Ground-state bootstrap of three coupled Kerr oscillators with two-photon driving

Bosonic modes a, b and c have, with no cut-off on the number of quanta,
  H = a†²a² − 2a†a + 2b†²b² − 2b†b + c†²c² + 2c†c + 0.25(c†² + c²) − 0.25a†b†ab − 0.5(b†c + c†b) + 0.5a†c†ac.
Bound its lowest eigenvalue E₀ on both sides.

Bounds, including derived ones, are rounded outwards (lower ones down, upper ones up). Widths, growth factors and percentages come from the printed numbers.

H conserves a†a. Means are taken in a ground state, averaged over all phase rotations that fix H and complex conjugation, so they are real. The equations of motion are
  [a, H] = 2a†a² − 0.25b†ab + 0.5c†ac − 2a
  [b, H] = −0.25a†ab + 4b†b² − 2b − 0.5c
  [c, H] = 0.5a†ac + 2c†c² − 0.5b + 0.5c† + 2c
Stationarity, ⟨[O, H]⟩ = 0, gives
  O = b²: −0.5⟨a†ab²⟩ + 8⟨b†b³⟩ − ⟨bc⟩ = 0
  O = c²: ⟨a†ac²⟩ + 4⟨c†c³⟩ − ⟨bc⟩ + 6⟨c²⟩ + ⟨c†c⟩ + 0.5 = 0
  O = c†b: −0.75⟨a†c†ab⟩ + 4⟨b†c†b²⟩ − 2⟨c†²bc⟩ + 0.5⟨b†b⟩ − 0.5⟨bc⟩ − 4⟨c†b⟩ − 0.5⟨c†c⟩ = 0
No operator lowers the ground energy, so ⟨O†[H, O]⟩ ≥ 0:
  O = a: −2⟨a†²a²⟩ + 0.25⟨a†b†ab⟩ − 0.5⟨a†c†ac⟩ + 2⟨a†a⟩ ≥ 0
  O = a†: 2⟨a†²a²⟩ − 0.25⟨a†b†ab⟩ + 0.5⟨a†c†ac⟩ + 2⟨a†a⟩ − 0.25⟨b†b⟩ + 0.5⟨c†c⟩ − 2 ≥ 0
  O = b: 0.25⟨a†b†ab⟩ − 4⟨b†²b²⟩ + 2⟨b†b⟩ + 0.5⟨c†b⟩ ≥ 0
  O = b†: −0.25⟨a†b†ab⟩ + 4⟨b†²b²⟩ − 0.25⟨a†a⟩ + 6⟨b†b⟩ − 0.5⟨c†b⟩ − 2 ≥ 0
  O = a†b: 2.25⟨a†²b†a²b⟩ − 4.25⟨a†b†²ab²⟩ + 0.5⟨a†b†c†abc⟩ + 4.5⟨a†b†ab⟩ + 0.5⟨a†c†ab⟩ − 4.25⟨b†²b²⟩ + 0.5⟨b†c†bc⟩ + 0.5⟨c†b⟩ ≥ 0

A product of two consecutive integers is nonnegative, so it may be subtracted:
  H − 0.688(a†a − 1)(a†a − 2) − 0.016(a†a − 2)(a†a − 3) − 0.653(b†b − 1)(b†b − 2) − 0.00141(c†c − 1)(c†c − 2) − 0.106(a†a + b†b + c†c − 2)(a†a + b†b + c†c − 3) − 0.0368(a†a + b†b + c†c − 3)(a†a + b†b + c†c − 4) − 0.00113(a†a + b†b + c†c − 4)(a†a + b†b + c†c − 5) = 0.15207a†²a² − 0.53786a†b†ab + 0.21214a†c†ac + 1.20307b†²b² − 0.28786b†c†bc + 0.85466c†²c² + 0.09384a†a − 0.04016b†b − 0.5(b†c + c†b) + 0.25(c†² + c²) + 2.65666c†c − 3.88102
This equals −4.7 + Σ v†Gv, where the positive pivots of G's Gaussian elimination show that it is a sum of squares:
  v = (c², c†c, b†b, a†a, 1), G = [0.74266, 0, 0, 0, 0.087; 0, 0.112, −0.14393, 0.10607, −0.06407; 0, −0.14393, 1.20307, −0.26893, −0.676125; 0, 0.10607, −0.26893, 0.15207, −0.029115; 0.087, −0.06407, −0.676125, −0.029115, 0.80116], pivots ≈ 0.74, 0.11, 1.0, 0.034, 0.058
    v†Gv = 0.15207a†²a² − 0.53786a†b†ab + 0.21214a†c†ac + 1.20307b†²b² − 0.28786b†c†bc + 0.85466c†²c² + 0.09384a†a − 0.14918b†b + 0.087(c†² + c²) − 0.01614c†c + 0.80116
  v = (c, b, c†, b†), G = [2.66, −0.502, 0.163, 0.0295; −0.502, 0.104, −0.0295, 0; 0.163, −0.0295, 0.0128, 0.002; 0.0295, 0, 0.002, 0.00502], pivots ≈ 2.7, 0.0093, 0.0026, 0.0012
    v†Gv = 0.10902b†b − 0.5(b†c + c†b) + 0.163(c†² + c²) + 2.6728c†c + 0.01782
So E₀ ≥ −4.7. With squares only, the optimum has ⟨(a†a − 1)(a†a − 2)⟩ = −0.23, which no whole number of quanta allows. Imposing the sign of such products, near the mean numbers that diagonalization gives for the Kerr modes and their total, closes 95% of its distance from the best upper bound found below.

By themselves, squares O†O with O above degree 2 add nothing, since their leading terms can't cancel. They count in the rows that impose both ⟨O†O⟩ ≥ 0 and ⟨O†[H, O]⟩ ≥ 0, which do not use the products. The table has the least and greatest ⟨H⟩ that the constraints allow, for all O up to a degree, from exactly checked semidefinite duals. The width between them is relative to 2.85, the best upper bound's gain over the best coherent state, whose energy is about −1.708.

constraints | free moments | lower | upper | width | seconds
squares only | 33 | −4.737 | none | — | 0.1
squares and such products | 33 | −4.5709 | none | — | 0.2
both, degree 2 | 54 | −4.737 | −0.83 | 1.4 | 0.3
both, degree 3 | 142 | −4.71 | −4.38 | 0.12 | 4
both, degree 4 | 295 | −4.56148304 | −4.56136 | 4.3×10⁻⁵ | 72

A trial state with 18 oscillator states a mode gives E₀ ≤ −4.56148303. With constraints left out at degree 3, each bound's distance from the opposite end of the best interval, [−4.56148304, −4.56148303], grows by the factor in brackets:

restriction | lower | upper
O above degree 2 only annihilates | −4.734 (×1.2) | −0.98 (×20)
O above degree 2 has at most one creation operator | −4.71 (×1.0) | −1.47 (×17)
no O above degree 2 mixes modes | −4.737 (×1.2) | −2.43 (×12)
⟨O†[H, O]⟩ ≥ 0 only to degree 2, stationarity kept | −4.71 (×1.0) | −1.69 (×16)
⟨O†O⟩ only to degree 2 | −4.72 (×1.1) | −4.05 (×2.8)

With ⟨H⟩ at most the trial state's energy, the constraints bound other means, beside uncertified values.

mean of | certified at degree 3 | an optimum with squares only
a†a | [1.23, 2.01] | 1.64
b†b | [0.979, 1.008] | 1.12
c†c | [0.0124, 0.0157] | 0.017
a†²a² | [0.2, 2.1] | 1.04
a†b†ab | [1.22, 2.00] | 1.82

The best coherent state, rounded to a = 1 + 0.1i, b = −0.8i and c = −0.2i, gives E₀ ≤ −1.700. On the Fock states |2, 0, 1⟩, |2, 1, 0⟩, |2, 1, 2⟩, |2, 2, 1⟩,
  H = [1, −0.5, 0, 0; −0.5, −4.5, 0.25√2, 0; 0, 0.25√2, 3.5, −1; 0, 0, −1, 0],
and the vector (0.09, 1, −0.05, −0.01) gives E₀ ≤ −4.56070. The ratio ⟨a†²a²⟩/⟨a†a⟩² is in [0.04, 1.4], which doesn't decide between bunching and antibunching.